Whole electrons as constraints: methyllithium (LiCH₃) as the C–H1 bond stretches, (4e, 7o)

The model geometry is C3v, with these bond lengths in Å: Li–C 1.98; each C–H 1.10. Angle: H1–C–H2 106°. From there C–H1 is set to r = 1.1, 2.2, 2.8 and 3.5 Å, the pieces moving rigidly. At each point H is the Coulomb Hamiltonian of 4 electrons in the 7 active orbitals of a ¹A′ CASSCF/def2-SVP solution, with 4 inner orbitals (3 a′, 1 a″) kept full. This finite model is defined by its integrals in double precision, and its lower bounds say nothing about the continuum.

The active orbitals are rotated to diagonalize their Löwdin population on one side of the bond, A (Li, C, H2 and H3), assigned to A if that exceeds ½, and made natural within each side. At 3.5 Å, A has orbitals 1, 2, 3, 4, 5 and 6 of these (Cs labels), where outer means beyond the valence shells:
1 (a′): σ(Li–C); C 2p 49%, C 2s 35%
2 (a′): C 2p
3 (a′): σ*(Li–C); Li 2s 33%, Li 2p 26%, non-valence 27%
4 (a′): partly outer C p
5 (a′): partly outer
6 (a″): σ*(C–H2, C–H3); H2/H3 1s 37%, C 2p 36%, non-valence 25%
7 (a′): H1 1s

E(r) is H's lowest singlet eigenvalue, in millihartree (mEh) from −47.038 hartree, and the stretching energy is E(3.5 Å) − E(1.1 Å). Do the density-matrix lower bounds share out fractions of an electron, and what does it buy to forbid that?

Energy bounds are rounded outwards (lower ones down, upper ones up). The gaps and percentages that follow come from the printed numbers.

⟨H⟩ is linear in the one- and two-electron density matrices (the moments), so its minimum under conditions that every state obeys is a lower bound, here certified in interval arithmetic. The minimizing moments are called the optimum. With annihilators a, occupations n = a†a and their total N, ⟨B†B⟩ ≥ 0 for any linear combination B of monomials aa (D), a†a† (Q) or a†a (G). For aaa (T1) or a†aa (T2), the three-electron terms cancel in ⟨B†B + BB†⟩ ≥ 0. The moments are spin-invariant, and obey the sum rules ⟨X(N − 4)⟩ = ⟨XS_z⟩ = 0 for X = 1 or a†a.

A count K, meaning a sum of occupations with integer coefficients, has integer eigenvalues, so ⟨(K − j)(K − j − 1)⟩ ≥ 0 for every whole j. This cut is linear in the moments. It says that if ⟨K⟩ has the fractional part f, then K's variance is at least f(1 − f), where G only asks for 0.

Full CI gives a numerically exact trial state Ψ, and a stretching energy of 154.472 mEh. Each lower bound below is followed by its gap to the trial energy, as a share of that. N_A counts the active electrons on A, and is listed by its mean and variance (rounded and uncertified).
r | E ≤ | N_A in Ψ | E ≥ by DQG | its N_A | E ≥ by DQG+T1+T2 | its N_A
1.1 Å | −0.360 | 3.098, 0.417 | −3.31 (1.9%) | 3.098, 0.413 | −0.424 (0.041%) | 3.098, 0.417
2.2 Å | 120.438 | 2.929, 0.179 | 118.18 (1.5%) | 2.930, 0.178 | 120.375 (0.041%) | 2.929, 0.179
2.8 Å | 146.410 | 2.959, 0.065 | 144.11 (1.5%) | 2.958, 0.066 | 146.361 (0.032%) | 2.958, 0.065
3.5 Å | 154.112 | 2.991, 0.012 | 152.04 (1.3%) | 2.990, 0.014 | 154.081 (0.020%) | 2.991, 0.012
At 3.5 Å neither optimum clearly breaks the cut for N_A, but other counts can still be too sharp.

At 3.5 Å, Ψ has the leading weights |2100001⟩ 0.963, |2000002⟩ 0.010, |0120001⟩ 0.0084, |1011001⟩ 0.0048 (digits are occupations), and the mean occupations 1.96, 0.99, 0.03, 0.01, 0.00, 0.00, 1.01. The DQG optimum has 1.96, 0.98, 0.03, 0.01, 0.01, 0.01, 1.01. A search over coefficients 0 and ±1 now adds, one at a time, cuts that are violated by over 0.001 (n with no arrow counts both spins). Each line describes the optimum under the cuts above it, only the first few are shown, and a sum marked ≈ was taken before rounding. From DQG, each line's cut is the best of up to six tried.

From DQG, where E ≥ 152.04:
K = n₃↑ + n₅↑ + n₆↓ + n₇ − n₆↑ has the mean 1.0266 and the variance 0.0233, below 0.0266×0.9734 = 0.0259 (in Ψ, 1.0240 and 0.0268). Imposing ⟨(K − 1)(K − 2)⟩ ≥ 0 gives E ≥ 152.06, with 1.0% of the gap closed.
K = n₁↑ + n₂↑ + n₃↑ + n₄↑ + n₅↑ + n₆↓ + n₇↑ − n₁↓ − n₂↓ − n₃↓ − n₄↓ − n₅↓ − n₆↑ has the mean 0.5049 and the variance 0.2487, below 0.5049×0.4951 = 0.2500 (in Ψ, 0.5046 and 0.2500). Imposing ⟨K(K − 1)⟩ ≥ 0 gives E ≥ 152.08, with 1.9% of the gap closed so far.

The lower bounds after a few rounds of such cuts, with the share of each gap that the cut for N_A alone closes, and that all of them close (– if the search found none violated by over 0.001 at the start, or there was no gap):
r | DQG and cuts | N_A alone | all cuts | DQG+T1+T2 and cuts | N_A alone | all cuts
1.1 Å | −3.31 (1.9%) | – | – | −0.424 (0.041%) | – | –
2.2 Å | 118.18 (1.5%) | – | – | 120.375 (0.041%) | – | –
2.8 Å | 144.11 (1.5%) | – | – | 146.361 (0.032%) | – | –
3.5 Å | 152.08 (1.3%) | – | 1.9% | 154.081 (0.020%) | – | –

At 3.5 Å, DQG with cuts (2.0 s, the whole search included) is still looser than DQG+T1+T2 without (2.5 s). In this orbital space the stretching energy is at least 152.04 − (−0.360) = 152.4 mEh by DQG, and at least 154.081 − (−0.360) = 154.441 by DQG+T1+T2.